The 6gφ level of PH¹⁵⁺ at R = 1.2 bohr

An electron in ℝ³ has H = −½Δ − 15/r_A − 1/r_B in atomic units, with A and B fixed 1.2 apart. In ξ = (r_A+r_B)/1.2 and η = (r_B−r_A)/1.2, 6gφ has axial angular momentum m = 3, one node in ξ and one node in η. We enclose the 6gφ eigenvalue E.

Bounds are rounded outwards (lower ones down, upper ones up). Gaps and percentages come from the printed numbers, unless stated otherwise.

At R = 0 the level is the 6g state of charge 16, at −32/9. 5fφ and 6gφ never cross, so at large R they end at −9/2 (n = 5 on A) and −25/8 (n = 6 on A), 6gφ with parabolic numbers n₁ = 1, n₂ = 1. The united-atom series −32/9 + (16/891)R² estimates −3.530, without proof.

With E = −(25/18)p², 2r_Ar_B(H−E) splits into
X = −∂(ξ²−1)∂ + 9/(ξ²−1) + p²(ξ²−1) − 19.2ξ on ξ > 1 and Y = −∂(1−η²)∂ + 9/(1−η²) + p²(1−η²) − 16.8η on |η| < 1.
Let α be X's second eigenvalue, and β Y's second. Both grow with p, and they cancel at the p of 6gφ. So any p and λ with α ≥ λ ≥ −β prove E ≥ −(25/18)p², and the reverse inequalities prove the reverse.

For a lower bound take p = 1.6 and λ = −20.8, and put ν = 19.2/2p = 6 and x = 3.2(ξ−1). Expand in Laguerre functions, f = x^(3/2) e^(−x/2) Σ cₖLₖ⁽³⁾(x), whose squared norms go as the binomials C(k+3,3). X is the diagonal 6.4(k+2) − ν(ν−1) − 19.2, plus D†D with D = x d/dx + x/2 − 5, minus 14.4/(x+6.4). D†D is a sum of squares that link neighbouring k. The last term is −9/4 plus more squares, since f²x/(x+6.4) is the minimum of (f−d)² + xd²/6.4 over a second series d with coefficients dₖ. Dropping the squares that reach k ≥ 4 can only lower X + 20.8. It leaves a diagonal tail ≥ 7.75 and this form, exact in the proof and rounded here:
−17.85c₀² − 45.8c₁² − 50.5c₂² + 27c₃² + (3.5c₀ + 4c₁)² + 4(2.5c₁ + 5c₂)² + 10(1.5c₂ + 6c₃)² + 2.25(c₀ − d₀)² + 9(c₁ − d₁)² + 22.5(c₂ − d₂)² + 45(c₃ − d₃)² + 1.406(d₀ − d₁)² + 7.031(d₁ − d₂)² + 21.09(d₂ − d₃)².
Gaussian elimination, here and below on the exact form, gives the pivots 3.66 (d₀), −4.73 (c₀), 17.1 (d₁), 37.8 (c₁), 47.1 (d₂), 22.7 (c₂), 54.3 (d₃), 70.8 (c₃). Each negative one counts an eigenvalue under λ, and with one negative pivot, α ≥ −20.8.

On series Σ (2l+1)uₗPₗ⁽³⁾(η) of associated Legendre functions, Y − 20.8 has the form Σ C(l+3,6)[(2l+1)(l²+l−37.6)uₗ² + 16.8(l+4)(uₗ−uₗ₊₁)² + 2.56(l+4)(l+5)(uₗ−uₗ₊₂)²/(2l+3)]. Dropping the squares that reach l ≥ 8 leaves a tail ≥ 34.4 and this symmetric 5×5 band matrix:
l | diagonal | to l+1 | to l+2 | pivot
3 | −45.67 | −117.6 | −15.93 | −45.7
4 | 66.89 | −940.8 | −117.3 | 370
5 | 3346 | −4234 | −496.2 | 1161
6 | 23268 | −14112 | – | 5647
7 | 72568 | – | – | 26782
With one negative pivot, β ≥ 20.8 and E ≥ −(25/18)(1.6)² ≥ −3.556.

For an upper bound keep every square, but set the coefficients with k ≥ 4 or l ≥ 8 to zero, which can only raise α and β. At p = 1.59, λ = −21.03 and ν = 320/53, X + 21.03 gives
−18.12c₀² − 47.03c₁² − 53.97c₂² + 19.27c₃² + (3.538c₀ + 4c₁)² + 4(2.538c₁ + 5c₂)² + 10(1.538c₂ + 6c₃)² + 20(0.5377c₃)² + 2.25(c₀ − d₀)² + 9(c₁ − d₁)² + 22.5(c₂ − d₂)² + 45(c₃ − d₃)² + 1.415(d₀ − d₁)² + 7.075(d₁ − d₂)² + 21.23(d₂ − d₃)² + 49.53d₃²,
with pivots 3.67 (d₀), −4.73 (c₀), 17.1 (d₁), 38.2 (c₁), 47.3 (d₂), 19.2 (c₂), 103 (d₃), −13.8 (c₃), so α < −21.03. Y − 21.03 gives Σ C(l+3,6)[(2l+1)(l²+l−37.83)uₗ² + 16.8(l+4)(uₗ−uₗ₊₁)² + 2.5281(l+4)(l+5)(uₗ−uₗ₊₂)²/(2l+3)]:
l | diagonal | to l+1 | to l+2 | pivot
3 | −47.48 | −117.6 | −15.73 | −47.5
4 | 50.94 | −940.8 | −115.8 | 342
5 | 3269 | −4234 | −490.1 | 897
6 | 24572 | −14112 | – | 1571
7 | 114768 | – | – | −60671
With 2 negative pivots, β < 21.03 and E < −3.511.

Keeping N Laguerre and L Legendre terms, and tuning p, gives these bounds on E. The spreads are the distances between the two bounds on α, and on β, at the true p.
N | L | α spread | β spread | lower | upper | gap/(−E) | time
0 | 0 | – | – | −8.43 | none | – | 5 ms
3 | 3 | 0.9 | 6 | −4.23 | −3.35 | 25% | 7 ms
4 | 5 | 0.01 | 0.1 | −3.531 | −3.516 | 0.43% | 7 ms
4 | 7 | 0.01 | 0.0002 | −3.5182 | −3.5169 | 0.037% | 8 ms
5 | 7 | 4×10⁻⁵ | 0.0002 | −3.517679 | −3.517657 | 0.00063% | 7 ms
6 | 9 | 1×10⁻⁶ | 5×10⁻⁸ | −3.51766032 | −3.51766018 | 4.0×10⁻⁶% | 8 ms
The first row, with no squares, solves 12p + 9.6/p − 92.16/p² = 18.25. With long cuts but one whole group of squares omitted, the bound is −6.01 without 16.8(1−η) (71% too low), −4.56 without D†D (30% too low), −3.76 without p²(1−η²) (6.9% too low) and −3.64 without the differences of the dₖ (3.5% too low). The estimate −3.530 was 0.35% too low.

Uncertified, the eigenfunctions of X and Y for 6gφ have ⟨ξ⟩ = 3.252, ⟨ξ²⟩ = 13.14, ⟨η⟩ = 0.131 and ⟨η²⟩ = 0.229. So ⟨1/r_A⟩ = (5/3)(3.252 + 0.131)/(13.14 − 0.229) = 0.437, ⟨1/r_B⟩ = (5/3)(3.252 − 0.131)/(13.14 − 0.229) = 0.403. Their unrounded values give ⟨−½Δ⟩ = 3.44 and, by the virial theorem, dE/dR = 0.066.

Changing B's charge at R = 1.2, cuts that reach a gap of 0.01% before rounding give:
Z_B | p | N | L | E
0 | 1.5 | 5 | 7 | [−3.1251, −3.1249]
0.25 | 1.5 | 5 | 7 | [−3.2213, −3.2212]
0.5 | 1.5 | 5 | 7 | [−3.3188, −3.3187]
0.75 | 1.6 | 5 | 7 | [−3.4176, −3.4175]
1 | 1.6 | 5 | 7 | [−3.5177, −3.5176]
1.25 | 1.6 | 5 | 7 | [−3.6191, −3.6190]
1.5 | 1.6 | 5 | 7 | [−3.7218, −3.7217]